Lehmann's and Ritz's bounds from two functions for a hindered plane rotor

(a) A plane rotor has H = −d²/dθ² + V with V = −(1/20) cos θ + (1/2) cos 2θ − (1/2) cos 3θ, on 2π-periodic functions and in units of its rotational constant. E₀ < E₁ < … are its levels among states even in θ. Enclose E₀ and E₁ with 2 × 2 matrices.
(b) As in (a), with V = −(1/10) cos θ + (1/2) cos 2θ − (1/2) cos 3θ.
(c) As in (a), with V = −(1/2) cos θ + (1/2) cos 2θ − (1/2) cos 3θ.

Bounds, including those on roots, are rounded outwards (lower ones down, upper ones up). Percentage gaps come from the rounded numbers as printed.

(a) With c = cos θ ∈ [−1, 1], V = −2c³ + c² + 29c/20 − 1/2.

Without V, level n is n². Since
  V + 4/5 = −2c³ + c² + 29c/20 + 3/10 = (c + 7/20)²(93/40 − 2c) + (3/40)(c + 9/20)² ≥ 0
min–max gives E₂ ≥ 4 − 4/5 = 16/5.

Put K = H − 16/5, and take χ₁ = 1 and χ₂ = c. Then Kχ₁ = −2c³ + c² + 29c/20 − 37/10 and Kχ₂ = −2c⁴ + c³ + 29c²/20 − 27c/10. Averaging over the normalized measure, ⟨cⁿ⁺²⟩/⟨cⁿ⟩ = (n + 1)/(n + 2) and odd moments vanish, so ⟨c²⟩ = 1/2, ⟨c⁴⟩ = 3/8, ⟨c⁶⟩ = 5/16 and ⟨c⁸⟩ = 35/128. Then
  A₁₁ = (χ₁, Kχ₁) = ⟨−2c³ + c² + 29c/20 − 37/10⟩ = 1/2 − 37/10 = −16/5
  A₁₂ = (χ₁, Kχ₂) = ⟨−2c⁴ + c³ + 29c²/20 − 27c/10⟩ = −3/4 + 29/40 = −1/40
  A₂₂ = (χ₂, Kχ₂) = ⟨−2c⁵ + c⁴ + 29c³/20 − 27c²/10⟩ = 3/8 − 27/20 = −39/40
  B₁₁ = (Kχ₁, Kχ₁) = ⟨4c⁶ − 4c⁵ − 24c⁴/5 + 177c³/10 − 2119c²/400 − 1073c/100 + 1369/100⟩ = 5/4 − 9/5 − 2119/800 + 1369/100 = 8393/800
  B₁₂ = (Kχ₁, Kχ₂) = ⟨4c⁷ − 4c⁶ − 24c⁵/5 + 157c⁴/10 − 1719c³/400 − 232c²/25 + 999c/100⟩ = −5/4 + 471/80 − 116/25 = −1/400
  B₂₂ = (Kχ₂, Kχ₂) = ⟨4c⁸ − 4c⁷ − 24c⁶/5 + 137c⁵/10 − 1319c⁴/400 − 783c³/100 + 729c²/100⟩ = 35/32 − 3/2 − 3957/3200 + 729/200 = 6407/3200
and the overlaps are S = [[1, 0], [0, 1/2]]. A is negative definite, with determinant 4991/1600.

Write E = 16/5 − s. Ritz's det(A + sS) = 0 is 800s² − 4120s + 4991 = 0, with roots of at least 3.2 and 1.949. Lehmann's det(B + sA) = 0 is 1597120s² − 8517680s + 10754787 = 0, with roots of at most 3.281 and 2.053. The latter is Ritz's method for 1/K on the vectors Kχ, and gives lower bounds on E₀ and E₁, since K has no third negative level.

So −0.081 ≤ E₀ ≤ 0.000 and 1.147 ≤ E₁ ≤ 1.251, gaps of 6.4% and 8.3% of the numerical spacing. The uncertified numerical values are −0.0446 and 1.2116.

(b) With c = cos θ ∈ [−1, 1], V = −2c³ + c² + 7c/5 − 1/2.

Without V, level n is n². Since
  V + 5/6 = −2c³ + c² + 7c/5 + 1/3 = (c + 1/3)²(7/3 − 2c) + (c/15 + 2/27) ≥ 0
min–max gives E₂ ≥ 4 − 5/6 = 19/6.

Put K = H − 19/6, and take χ₁ = 1 and χ₂ = c. Then Kχ₁ = −2c³ + c² + 7c/5 − 11/3 and Kχ₂ = −2c⁴ + c³ + 7c²/5 − 8c/3. Averaging over the normalized measure, ⟨cⁿ⁺²⟩/⟨cⁿ⟩ = (n + 1)/(n + 2) and odd moments vanish, so ⟨c²⟩ = 1/2, ⟨c⁴⟩ = 3/8, ⟨c⁶⟩ = 5/16 and ⟨c⁸⟩ = 35/128. Then
  A₁₁ = (χ₁, Kχ₁) = ⟨−2c³ + c² + 7c/5 − 11/3⟩ = 1/2 − 11/3 = −19/6
  A₁₂ = (χ₁, Kχ₂) = ⟨−2c⁴ + c³ + 7c²/5 − 8c/3⟩ = −3/4 + 7/10 = −1/20
  A₂₂ = (χ₂, Kχ₂) = ⟨−2c⁵ + c⁴ + 7c³/5 − 8c²/3⟩ = 3/8 − 4/3 = −23/24
  B₁₁ = (Kχ₁, Kχ₁) = ⟨4c⁶ − 4c⁵ − 23c⁴/5 + 262c³/15 − 403c²/75 − 154c/15 + 121/9⟩ = 5/4 − 69/40 − 403/150 + 121/9 = 18509/1800
  B₁₂ = (Kχ₁, Kχ₂) = ⟨4c⁷ − 4c⁶ − 23c⁵/5 + 232c⁴/15 − 328c³/75 − 133c²/15 + 88c/9⟩ = −5/4 + 29/5 − 133/30 = 7/60
  B₂₂ = (Kχ₂, Kχ₂) = ⟨4c⁸ − 4c⁷ − 23c⁶/5 + 202c⁵/15 − 253c⁴/75 − 112c³/15 + 64c²/9⟩ = 35/32 − 23/16 − 253/200 + 32/9 = 14017/7200
and the overlaps are S = [[1, 0], [0, 1/2]]. A is negative definite, with determinant 2729/900.

Write E = 19/6 − s. Ritz's det(A + sS) = 0 is 900s² − 4575s + 5458 = 0, with roots of at least 3.17 and 1.912. Lehmann's det(B + sA) = 0 is 39297600s² − 207457800s + 259264253 = 0, with roots of at most 3.248 and 2.032.

So −0.082 ≤ E₀ ≤ −0.003 and 1.134 ≤ E₁ ≤ 1.255, gaps of 6.3% and 9.7% of the numerical spacing. The uncertified numerical values are −0.0454 and 1.2071.

(c) With c = cos θ ∈ [−1, 1], V = −2c³ + c² + c − 1/2.

Without V, level n is n². Since
  V + 3/4 = −2c³ + c² + c + 1/4 = 2(c + 1/4)²(1 − c) + (1/8)(c + 1) ≥ 0
min–max gives E₂ ≥ 4 − 3/4 = 13/4.

Put K = H − 13/4, and take χ₁ = 1 and χ₂ = c. Then Kχ₁ = −2c³ + c² + c − 15/4 and Kχ₂ = −2c⁴ + c³ + c² − 11c/4. Averaging over the normalized measure, ⟨cⁿ⁺²⟩/⟨cⁿ⟩ = (n + 1)/(n + 2) and odd moments vanish, so ⟨c²⟩ = 1/2, ⟨c⁴⟩ = 3/8, ⟨c⁶⟩ = 5/16 and ⟨c⁸⟩ = 35/128. Then
  A₁₁ = (χ₁, Kχ₁) = ⟨−2c³ + c² + c − 15/4⟩ = 1/2 − 15/4 = −13/4
  A₁₂ = (χ₁, Kχ₂) = ⟨−2c⁴ + c³ + c² − 11c/4⟩ = −3/4 + 1/2 = −1/4
  A₂₂ = (χ₂, Kχ₂) = ⟨−2c⁵ + c⁴ + c³ − 11c²/4⟩ = 3/8 − 11/8 = −1
  B₁₁ = (Kχ₁, Kχ₁) = ⟨4c⁶ − 4c⁵ − 3c⁴ + 17c³ − 13c²/2 − 15c/2 + 225/16⟩ = 5/4 − 9/8 − 13/4 + 225/16 = 175/16
  B₁₂ = (Kχ₁, Kχ₂) = ⟨4c⁷ − 4c⁶ − 3c⁵ + 15c⁴ − 11c³/2 − 13c²/2 + 165c/16⟩ = −5/4 + 45/8 − 13/4 = 9/8
  B₂₂ = (Kχ₂, Kχ₂) = ⟨4c⁸ − 4c⁷ − 3c⁶ + 13c⁵ − 9c⁴/2 − 11c³/2 + 121c²/16⟩ = 35/32 − 15/16 − 27/16 + 121/32 = 9/4
and the overlaps are S = [[1, 0], [0, 1/2]]. A is negative definite, with determinant 51/16.

Write E = 13/4 − s. Ritz's det(A + sS) = 0 is 8s² − 42s + 51 = 0, with roots of at least 3.343 and 1.906. Lehmann's det(B + sA) = 0 is 102s² − 566s + 747 = 0, with roots of at most 3.387 and 2.163.

So −0.137 ≤ E₀ ≤ −0.093 and 1.087 ≤ E₁ ≤ 1.344, gaps of 3.3% and 19% of the numerical spacing. The uncertified numerical values are −0.1135 and 1.2145.